Anisotropic two-photon Rabi model: bounds on ⟨a†a⟩

A doublet (σz = ±1, σ₊ = σ₋† = |↑⟩⟨↓|) couples to an untruncated oscillator a. In units of a's quantum,
H = a†a + σz + 0.4(a²σ₊ + a†²σ₋) + 0.1(a†²σ₊ + a²σ₋).
Enclose ⟨a†a⟩ in the lowest of the states that H connects to |0,↓⟩ (no quanta).

Bounds are rounded outwards (lower ones down, upper ones up), and pivots are rounded down. Widths come from the printed numbers.

a²σ₊ annihilates |0,↓⟩, and a†²σ₊ and a†²σ₋ alternately generate |0,↓⟩, |2,↑⟩, |4,↓⟩, |6,↑⟩, |8,↓⟩, …. In this chain d(n) = ⟨n|H|n⟩ and β(n) = ⟨n−1|H|n⟩², counting sites from 0.
|4j,↓⟩: d(2j) = 4j − 1, β(2j) = 0.16(4j)(4j−1).
|4j+2,↑⟩: d(2j+1) = (4j+2) + 1 = 4j + 3, β(2j+1) = 0.01(4j+2)(4j+1).
Thus d = −1, 3, 3, 7, 7, 11, 11, 15, … and β = 0, 0.02, 1.92, 0.3, 8.96, 0.9, 21.12, 1.82, ….

The lowest state is a trial state for H + εa†a, whose lowest level therefore obeys E(ε) ≤ E(0) + ε⟨a†a⟩. So E(0) is needed from above, and E(±ε) from below. The state ψ = (50, −2, 1) has Σψ² = 2505 and Σdψ² = −2500 + 12 + 3 = −2485, and the links subtract 2(100√0.02 + 2√1.92) ≥ 33.82, so ⟨H⟩ ≤ (−2485 − 33.82)/2505 ≤ −1.0055. Its own value of a†a, (8 + 4)/2505 ≈ 0.00479, is no bound.

For ε = 0.05, d(2j) = 4.2j − 1 and d(2j+1) = 4.2j + 3.1. For any weight q > 0, a link can lower the energy by at most qψ(n)² + (β/q)ψ(n−1)², by a completed square. So H ≥ diag R, with R(n) = d(n) − q(n) − β(n+1)/q(n+1) and q(0) = 0. The weights q(2j) = 0.625(4j) and q(2j+1) = 0.625(4j+2) give
R(2j) = 4.2j − 1 − 0.625(4j) − 0.016(4j+1) = 1.636j − 1.016,
R(2j+1) = 4.2j + 3.1 − 0.625(4j+2) − 0.256(4j+3) = 0.676j + 1.082.
Beyond site 3, R(n) ≥ R(4) = 2.256 ≥ x = −1.0056, so there the pivots of H − x, eliminated inwards by p(n) = d(n) − x − β(n+1)/p(n+1), are at least q(n). From q(4) = 5, rounding down:
p(3): 8.3056 − 8.96/5 → 6.5136
p(2): 4.2056 − 0.3/6.5136 → 4.1595
p(1): 4.1056 − 1.92/4.1595 → 3.644
p(0): 0.0056 − 0.02/3.644 → 0.0001
All are positive, so E(0.05) ≥ −1.0056.

For ε = −0.05, d(2j) = 3.8j − 1 and d(2j+1) = 3.8j + 2.9. The same q gives R(2j) = 1.236j − 1.016 and R(2j+1) = 0.276j + 0.882. Beyond site 3, R(n) ≥ R(5) = 1.434 ≥ x = −1.006, and from q(4) = 5:
p(3): 7.706 − 8.96/5 → 5.914
p(2): 3.806 − 0.3/5.914 → 3.7552
p(1): 3.906 − 1.92/3.7552 → 3.3947
p(0): 0.006 − 0.02/3.3947 → 0.0001
So E(−0.05) ≥ −1.006.

Hence ⟨a†a⟩ ≥ (−1.0056 + 1.0055)/0.05 = −0.002 (which is trivial) and ⟨a†a⟩ ≤ (−1.0055 + 1.006)/0.05 = 0.01. With more digits in the energies, and ⟨a†a⟩ ≈ 0.00402 as the scale:
last site kept | ε | lower | upper | width/⟨a†a⟩
1 | ±0.1 | −0.009 | 0.016 | 6.2
1 | ±0.01 | −0.12 | 0.13 | 62
1 | ±0.001 | −1.18 | 1.19 | 590
3 | ±0.1 | 0.00366 | 0.00446 | 0.20
3 | ±0.01 | 0.00377 | 0.00428 | 0.13
3 | ±0.001 | 0.0018 | 0.0062 | 1.1
6 | ±0.1 | 0.00368 | 0.00443 | 0.19
6 | ±0.01 | 0.003981 | 0.004055 | 0.018
6 | ±0.001 | 0.0040134 | 0.0040211 | 0.0019

The curvature −E″(0) ≈ 0.0073 adds about 0.0073|ε| to the width at small ε, while errors in the energies are divided by |ε|. From the row with last site 6 and ε = ±0.001, 0.0040134 ≤ ⟨a†a⟩ ≤ 0.0040211.